The transverse-field Ising model on a 7-site fragment of the face-centred cubic lattice, at Γ = 0.5

With Pauli matrices on 7 sites, H = C − Γ Σ Xᵢ and C = Σ J ZᵢZⱼ over 12 bonds:
J = 1 on 1–2, 1–3, 1–4, 1–5, 2–4, 2–5, 2–6, 3–4, 4–5, 5–6, 5–7, 6–7
Bound the lowest energy E₀.

Bounds are rounded outwards (lower ones down, upper ones up), and the values g(b) are rounded down before they are summed. Errors come from the printed bounds.

C is least, −6, in 4 configurations, such as {2,3,5} down, which frustrates 1–4, 2–5, 6–7. So −6 − 7×0.5 = −9.5 ≤ E₀ ≤ −6. Give each site half of its bonds' energy, of size at most ½Σ|J|. Xᵢ anticommutes with that, so E₀ ≥ −2×√(0.5² + 1²) − √(0.5² + 1.5²) − 3×√(0.5² + 2²) − √(0.5² + 2.5²) ≥ −12.552. That ignores frustration. Sharing out only 0.15C, and bounding the rest by C's minimum, E₀ ≥ −0.85×6 − 2×√(0.5² + 0.15²) − √(0.5² + 0.225²) − 3×√(0.5² + 0.3²) − √(0.5² + 0.375²) ≥ −9.067.

No off-diagonal element is positive, so E₀ ≥ min Hψ/ψ over configurations, for any ψ > 0 (Barta). Take ψ = r^(C/2) with r = 0.63. If flipping site i raises C by 2bᵢ, then Hψ/ψ = Σ g(bᵢ) with g(b) = −b/2 − 0.5×0.63ᵇ, which is at least −2.55 at b = 5, −2.079 at 4, −1.626 at 3, −1.199 at 2, −0.815 at 1, −0.5 at 0, −0.294 at −1, −0.26 at −2, −0.5 at −3, −1.175 at −4, −2.539 at −5. The worst configuration at each value of C:
C | configurations | down spins of the worst | Hψ/ψ
−6 | 4 | {2,3,5} | g(3) + 4g(2) + g(1) + g(0) ≥ −7.737
−4 | 14 | {1,4,5,6} | g(4) + 2g(2) + g(1) + 2g(0) + g(−1) ≥ −6.586
−2 | 44 | {3,5} | g(5) + g(2) + 3g(0) + g(−1) + g(−2) ≥ −5.803
0 | 28 | {2,3} | g(4) + g(2) + 2g(0) + g(−1) + g(−2) + g(−3) ≥ −5.332
2 | 12 | {3,6} | g(3) + g(2) + g(0) + 3g(−2) + g(−3) ≥ −4.605
4 | 16 | {1,2,4,5,6} | 2g(2) + g(−1) + 2g(−2) + g(−3) + g(−4) ≥ −4.887
6 | 4 | {6} | g(3) + g(0) + 2g(−2) + g(−3) + 2g(−4) ≥ −5.496
8 | 4 | {3} | g(2) + 3g(−2) + g(−3) + g(−4) + g(−5) ≥ −6.193
12 | 2 | {} | 2g(−2) + g(−3) + 3g(−4) + g(−5) ≥ −7.084
So Barta's bound is E₀ ≥ −7.737.

The eigenvector certifies −6.92873 ≤ E₀ ≤ −6.92872. It has mean X ≈ 0.40, and weight ≈ 0.86 on the 4 minima of C. Optimized Barta and Rayleigh bounds, with sizes counted after symmetry, and errors from that upper end relative to the 0.92872 that it gains below −6:
  log ψ ∝ C (1 parameter): −7.715 (85%) and −6.657 (29%)
  a weight per bond (9 parameters): −7.106 (19%) and −6.856 (7.8%)
  + ZᵢZⱼ at distance 2 (14 parameters): −6.975 (5.0%) and −6.913 (1.7%)
  + all ZᵢZⱼ (16 parameters): −6.958 (3.2%) and −6.917 (1.3%)
  + any function of each bᵢ (24 parameters): −6.945 (1.8%) and −6.9245 (0.45%)
Minimizing ⟨H⟩ subject only to ⟨O†O⟩ ≥ 0 needs no enumeration. It gives −7.243 (34%; 54 moments) with O spanned by 1 and single Paulis, −7.143 (23%; 111 moments) with bond ZZ too and −6.9319 (0.34%; 527 moments, 0.2 s) with all bond strings.

The two simple lower bounds at other fields, each retuned, with wC shared out among the sites and the rest bounded by C's minimum:
Γ | w | anticommutation ≥ | r | Barta ≥ | E₀ ≤
0.25 | 0.1 | −7.55 | 0.532 | −6.71 | −6.35
1 | 0.3 | −12.14 | 0.726 | −10.22 | −8.97
3 | 0.95 | −24.40 | 0.8674 | −22.59 | −21.79
10 | 1 | −71.12 | 0.9534 | −70.56 | −70.27